Testing a trial state with one node for a quartic single well

A particle on the line has H = −d²/dx² + V with V = 2x⁴ + x/4 (ħ²/2m = 1). E₀ < E₁ < … are its levels. The state ψ = (1/3 + x)φ with φ = e^(−x²) has as many nodes as the eigenfunction of E₁, and mean energy C. Prove or refute the claim E₁ ≤ C.

Bounds are rounded outwards (lower ones down, upper ones up), and C is rounded towards E₁. Gaps and percentages come from the rounded numbers as printed.

The variational principle covers the trial state only if it is orthogonal to the exact lowest state. Here ψ′/φ = −2x² − 2x/3 + 1. Averaging over the normalized φ², x is Gaussian with mean 0 and variance 1/4, so ⟨x⟩ = 0, ⟨x²⟩ = 1/4, ⟨x³⟩ = 0, ⟨x⁴⟩ = 3/16, ⟨x⁵⟩ = 0 and ⟨x⁶⟩ = 15/64. Then
  norm = ⟨x² + 2x/3 + 1/9⟩ = 1/4 + 1/9 = 13/36
  kinetic = ⟨4x⁴ + 8x³/3 − 32x²/9 − 4x/3 + 1⟩ = 3/4 − 8/9 + 1 = 31/36
  potential = ⟨2x⁶ + 4x⁵/3 + 2x⁴/9 + x³/4 + x²/6 + x/36⟩ = 15/32 + 1/24 + 1/24 = 53/96
so C = (31/36 + 53/96)/(13/36) = 407/104 < 3.914.

The harmonic potential V₀ = 25x²/9 + 5x/18 has levels eₙ = (5/3)(2n + 1) − 1/144. Since
  V − V₀ + 1 = 2x⁴ − 25x²/9 − x/36 + 1 = 2(x² − 7/10)² + (1/45)(x − 5/8)² + 163/14400 ≥ 0
min–max gives E₁ ≥ 719/144 − 1 = 575/144. That exceeds C, so the claim is false.

A second Ritz value is always an upper bound. Take φ = e^(−x²) and the orthogonal χ = xφ. Matrix elements are taken as (g, Hh) = ∫(g′h′ + Vgh). Averaging over the normalized φ², x is Gaussian with mean 0 and variance 1/4, so ⟨x⟩ = 0, ⟨x²⟩ = 1/4, ⟨x³⟩ = 0, ⟨x⁴⟩ = 3/16, ⟨x⁵⟩ = 0 and ⟨x⁶⟩ = 15/64. Then
  (φ, Hφ) = ⟨2x⁴ + 4x² + x/4⟩ = 3/8 + 1 = 11/8
  (φ, Hχ) = ⟨2x⁵ + 4x³ + x²/4 − 2x⟩ = 1/16
  (χ, Hχ) = ⟨2x⁶ + 4x⁴ + x³/4 − 4x² + 1⟩ = 15/32 + 3/4 − 1 + 1 = 39/32
  ‖χ‖² = ⟨x²⟩ = 1/4
The Ritz values solve (E − 11/8)(E − 39/8) = 1/64, so E₀ ≤ 25/8 − √((7/4)² + 1/64) = 25/8 − √197/8 < 1.371 and E₁ ≤ 25/8 + √((7/4)² + 1/64) = 25/8 + √197/8 < 4.880.

So 3.993 ≤ E₁ ≤ 4.880, a gap of 26% of the spacing E₁ − E₀ (3.46). Numerically (uncertified) E₁ ≈ 4.7867. On the same scale the lower bound misses it by 23%, and the upper by 2.7%.